Bosons with three-body repulsion on the ABB chain at filling 2

Each site of the infinite ABB chain (the pattern A, B, B repeats) holds any number of bosons, n = b†b. An A site (1/3 of all) has 2 AB bonds, and a B site has 1 AB bond and 1 BB bond.
H = −Σ_AB K_ij − 2 Σ_BB K_ij + Σ u_i, with K_ij = b_i†b_j + h.c. and u = 2n(n − 1) + (20/3)n(n − 1)(n − 2), to which B sites add 20n.
Bound e, the lowest energy per site at mean density ⟨n⟩ = 2.

Bounds and percentage ranges are rounded outwards (lower ends down, upper ends up), and the tail's coefficients down. Gaps and other percentages come from the printed numbers.

Anderson's bound writes H as a sum of overlapping cluster Hamiltonians h, each at least its lowest level. A chemical potential handles the density: replacing u by v = u − 29n shifts e by −58. Each h conserves N = Σ n, so small N can be diagonalized (levels at or near the minimum are rounded down, to certified floors). For the tail of large N, h is bounded by a sum of one-site floors, since ±K_ij ≤ n_i + n_j.
An AB bond, from A to B, has h = −K₁₂ + ½v₁ + (1/3)v₂. On |0, 4⟩, |1, 3⟩, |2, 2⟩, |3, 1⟩, |4, 0⟩ it is [148/3, −2, 0, 0, 0; −2, −37/6, −√6, 0, 0; 0, −√6, −95/3, −√6, 0; 0, 0, −√6, −41/2, −2; 0, 0, 0, −2, 34]. For N = 0…4 the lowest levels are 0, −14.5863, −27.2079, −30.5821, −32.40246. For whole n the floor is (10/3)n³ − 9n² − (59/6)n ≥ 9n − 47.5 on A and (20/9)n³ − 6n² − (2/9)n ≥ 9n − 74/3 on B, so h ≥ 9N − 433/6, which is at least −27.16667 from N = 5 on.
A BB bond has h = −2K₁₂ + (2/3)(v₁ + v₂). On |2, 2⟩, |3, 1⟩, |4, 0⟩ (symmetrized) it is [−56/3, −4√3, 0; −4√3, 32/3, −4; 0, −4, 296/3]. For N = 0…4 the lowest levels are 0, −8, −14.883, −19.6636, −20.22718. For whole n the floor is (40/9)n³ − 12n² − (4/9)n ≥ 20n − 160/3 on each end, so h ≥ 20N − 320/3, which is at least −6.66667 from N = 5 on.
So e ≥ 58 + 2/3 × (−32.40246) + 1/3 × (−20.22718) ≥ 29.6559.

For the star of bonds around an A site, let h be 0.98u − 35.7n at the centre, plus the mean of 0.1u − 2.6n − 1.16K over its 2 AB neighbours. For N = 0…8 the lowest levels are 0, −35.719, −67.5227, −68.0343, −68.4638, −68.7544, −68.79453, −67.1393, −64.9041. For whole n the floor is (98/15)n³ − 17.64n² − 25.754n ≥ 6n − 81.802 on the centre and (1/3)n³ − 0.9n² − (47/150)n ≥ 6n − 18.32 on each of 2 tips, so h ≥ 6N − 118.442, which is at least −64.442 from N = 9 on.
For the star of bonds around a B site, let h be 0.67u − 25.7n at the centre, plus 0.01u + 0.05n − 0.42K for its AB neighbour, plus 0.28u − 8.6n − K for its BB neighbour. For N = 0…9 the lowest levels are 0, −12.4203, −22.2491, −25.5712, −27.415, −27.44439, −27.4172, −26.9358, −25.6088, −23.0444. For whole n the floor is (67/15)n³ − 12.06n² − (919/150)n ≥ 4.5n − 33.76 on the centre, (1/15)n³ − 0.18n² − (77/300)n ≥ 4.5n − 20.62 on one tip and (28/15)n³ − 5.04n² − (62/75)n ≥ 4.5n − 15.88 on one tip, so h ≥ 4.5N − 70.26, which is at least −25.26 from N = 10 on.
The stars add up to H with u replaced by u − 35.6n, so e ≥ 71.2 + 1/3 × (−68.79453) + 2/3 × (−27.44439) ≥ 29.9722.

Trial states bound e from above. The best Gutzwiller product of one-site states that was found has n = 2. On-site energy 30.6667 and hopping 0 give e ≤ 30.6667. Products of clusters of 2 and 1 sites, holding all the BB bonds, give 30.3110. A pair gas starts from n = 2 everywhere, with energy 30.6667. Exciting a bond to the normalized first-order correction to its two sites costs Δ = 28.93 and 44, with matrix element τ = 3.154 and 4√3 on AB and BB bonds. Let ψ be the square root of a distribution that excites disjoint bonds with weight y² each, y = 0.1 and 0.15. As ψ ≥ 0 and no off-diagonal element of H is positive, other hops can be dropped, and a bond that is excited with probability w adds at most w(Δ − 2τ/y). The monomer–dimer recursion gives w ≥ 0.009594 and 0.02158. With 2/3 and 1/3 bonds per site that adds at most −0.5664, so e ≤ 30.1003. Matrix-product states of bond dimension 2, 4, 8 and 12 give 30.3192, 30.0791, 30.0789 and 30.0787.

In the table, a cluster's bonds first have equal weights within a class, each with its share of its ends. Then each u, n and bond gets its own weight. The chemical potential is optimized for every entry. Sectors up to the listed N are certified one by one, on symmetric states, which hold the lowest level by Perron–Frobenius. An asterisk means that the tail's floor is reached, so a higher N could do better. Gaps from the reweighted bounds to 30.0787 are relative to T = 1.17, the size of the hopping energy in the matrix-product state.
clusters | sites | N ≤ | states in the largest sector | e ≥ (equal) | e ≥ (reweighted) | gap | seconds
bonds | 2, 2 | 24 | 25 | 29.6589 | 29.7318 | 30% | 0.3
stars | 3, 3 | 9 | 55 | 29.9013 | 29.9910 | 7.5% | 0.3
4 consecutive sites | 4, 4 | 12 | 455 | 29.9769 | 30.0628 | 1.4% | 1
5 consecutive sites | 5, 5 | 18 | 7315 | 29.9986 | 30.0730 | 0.49% | 14
6 consecutive sites | 6, 6 | 17 | 26334 | 30.0078 | 30.0738* | 0.42% | 100

For the 6 consecutive sites, leaving the weights of n, of u or of the bonds unoptimized gives 30.0430, 30.0293 or 30.0535. With all weights free, also making equivalent sites agree on every P(n) up to n = 5 is inconclusive, as that search ended with a weaker bound. Thus 30.0738 ≤ e ≤ 30.0787, and the Gutzwiller bound is too high by 50% to 51% of T.

With the hopping scaled by s, using reweighted 4 consecutive sites:
s | e ≥ | Gutzwiller e ≤ | its largest |⟨b⟩|
1/4 | 30.6294 | 30.6667 | 0
1/2 | 30.5174 | 30.6667 | 0
3/4 | 30.3290 | 30.6667 | 0
5/4 | 29.7180 | 30.6667 | 0
3/2 | 29.2953 | 30.6342 | 0.44
2 | 28.2276 | 30.0159 | 0.83
As e is concave in s, the true hopping energy at s = 1 is at least (29.718 − 30.0787)/0.25 = −1.4428 and at most (30.0787 − 30.329)/0.25 = −1.0012.